Bottom of the lowest band, from local energies, in a simple cubic lattice with space group Pn3̄

A particle in the infinite continuum has H = −∇² + V, where

V = −1.5 C₁ + 0.3 C₂
C₁ = cos x cos y cos z
C₂ = cos(3x + y) − cos(3x − y) + cyclic

Lengths are in units of a/2π and energies of (2πħ/a)²/2m, for a cube of side a. Reciprocal vectors G = (h, j, l) have integer entries, and |G|² = h² + j² + l². Bound the least energy E₀, which is measured from V's mean. “+ cyclic” adds the two images, under x → y → z → x, of all the terms before it in its sum.

Bounds and percentage ranges are rounded outwards (lower limits down, upper ones up). Percentages come from the printed numbers.

Term by term V ≥ −(1.5×1 + 0.3×6) = −3.3, and subdividing the cell proves V ≥ v = −1.88. To improve on E₀ ≥ −1.88, write H = (∇ + ∇S)†·(∇ + ∇S) + ε, with S real and periodic. Here ε = V + ∇²S − |∇S|² is the local energy of exp(−S). The first term is nonnegative and annihilates exp(−S), so min ε ≤ E₀ ≤ max ε (Barta).

Build S from C₁ and C₂. Each symmetrized wave C below has −∇²C = tC, so its coefficient in ∇Cᵢ·∇Cⱼ is that in CᵢCⱼ times (tᵢ + tⱼ − t)/2.

wave | t | size at most
C₁ | 3 | 1
C₂ | 10 | 6
C₃ = cos 2x + cos 2y + cos 2z | 4 | 3
C₄ = cos(2x + 2y) + cos(2x − 2y) + cyclic | 8 | 6
C₅ = sin 2x sin 2y cos z + cyclic | 9 | 3
C₆ = cos 2x cos 2y cos 2z | 12 | 1
C₇ = sin 3x cos 2y sin z + cyclic | 14 | 3
C₈ = sin 4x sin 2y cos z + cyclic | 21 | 3
C₉ = cos 4x sin y sin 3z + cyclic | 26 | 3
C₁₀ = cos 6x + cos 6y + cos 6z | 36 | 3
C₁₁ = cos(6x + 2y) + cos(6x − 2y) + cyclic | 40 | 6

C₁² = 1/8 + (1/8) C₃ + (1/16) C₄ + (1/8) C₆, so |∇C₁|² = 3/8 + (1/8) C₃ − (1/16) C₄ − (3/8) C₆
C₁C₂ = −(1/2) C₅ − (1/2) C₈, so ∇C₁·∇C₂ = −C₅ + 2 C₈
C₂² = 3 − C₃ + 4 C₇ − 4 C₉ − C₁₀ + (1/2) C₁₁, so |∇C₂|² = 30 − 8 C₃ + 12 C₇ + 12 C₉ + 8 C₁₀ − 5 C₁₁

For S = s₁C₁ + s₂C₂, ε has mean −0.375 s₁² − 30 s₂², and its terms include C₁ times −1.5 − 3 s₁ and C₂ times 0.3 − 10 s₂.

The coefficients −0.5 and 0.03 would make ∇²S cancel V. Taking just that, S = −0.5 C₁ + 0.03 C₂ gives
ε = −0.12075 − 0.02405 C₃ + 0.015625 C₄ − 0.03 C₅ + 0.09375 C₆ − 0.0108 C₇ + 0.06 C₈ − 0.0108 C₉ − 0.0072 C₁₀ + 0.0045 C₁₁.
The waves add up to at most 0.6431 in size, so E₀ ≥ −0.764.

Tuned for the true minimum, S = −0.48 C₁ + 0.027 C₂ gives
ε = −0.10827 − 0.06 C₁ + 0.03 C₂ − 0.022968 C₃ + 0.0144 C₄ − 0.02592 C₅ + 0.0864 C₆ − 0.008748 C₇ + 0.05184 C₈ − 0.008748 C₉ − 0.005832 C₁₀ + 0.003645 C₁₁.
At (0, 0, π/2), ε ≈ −0.260, and subdivision proves −0.284 ≤ ε ≤ 0.19 everywhere.

Since min ε is concave in S, it can be maximized numerically, and then proved by subdivision. The listed waves join S in order of their terms' sizes in the last ε above. The shortfall is measured from the upper end of −0.12086 ≤ E₀ ≤ −0.12085, which Ritz's method and a Schur complement give in 498 fully symmetric functions (the ground state is positive, so it has that symmetry).

waves in S | rounded coefficients of C₁, C₂ | E₀ ≥ | relative shortfall | time
C₁ and C₂ | −0.49, 0.027 | −0.284 | 135% | 0.4 s
+ C₄, C₈ | −0.49, 0.029 | −0.222 | 84% | 2.6 s
+ C₃, C₅, C₆ | −0.49, 0.029 | −0.163 | 35% | 0.6 s
+ C₇, C₉, C₁₀, C₁₁ | −0.50, 0.030 | −0.139 | 15% | 1.0 s
+ 11 more from the previous row's ε | −0.50, 0.030 | −0.1262 | 4.4% | 1.5 s

The dual of the first row minimizes the energy over densities subject only to the uncertainty relation ⟨−∇²⟩ ≥ (9/4) ⟨C₁⟩²/⟨3/8 + (1/8) C₃ − (1/16) C₄ − (3/8) C₆⟩ and those for other mixtures of C₁ and C₂. These means are uncertified:

mean of | relaxed density | ground state
C₁ | 0.28 | 0.13
C₂ | −0.39 | −0.17
−∇² | 0.26 | 0.12

Second-order perturbation theory gives −1.5²×(1/8)/3 − 0.3²×3/10 ≈ −0.12075, which is provably too high, by 0.082% to 0.092% of |E₀|.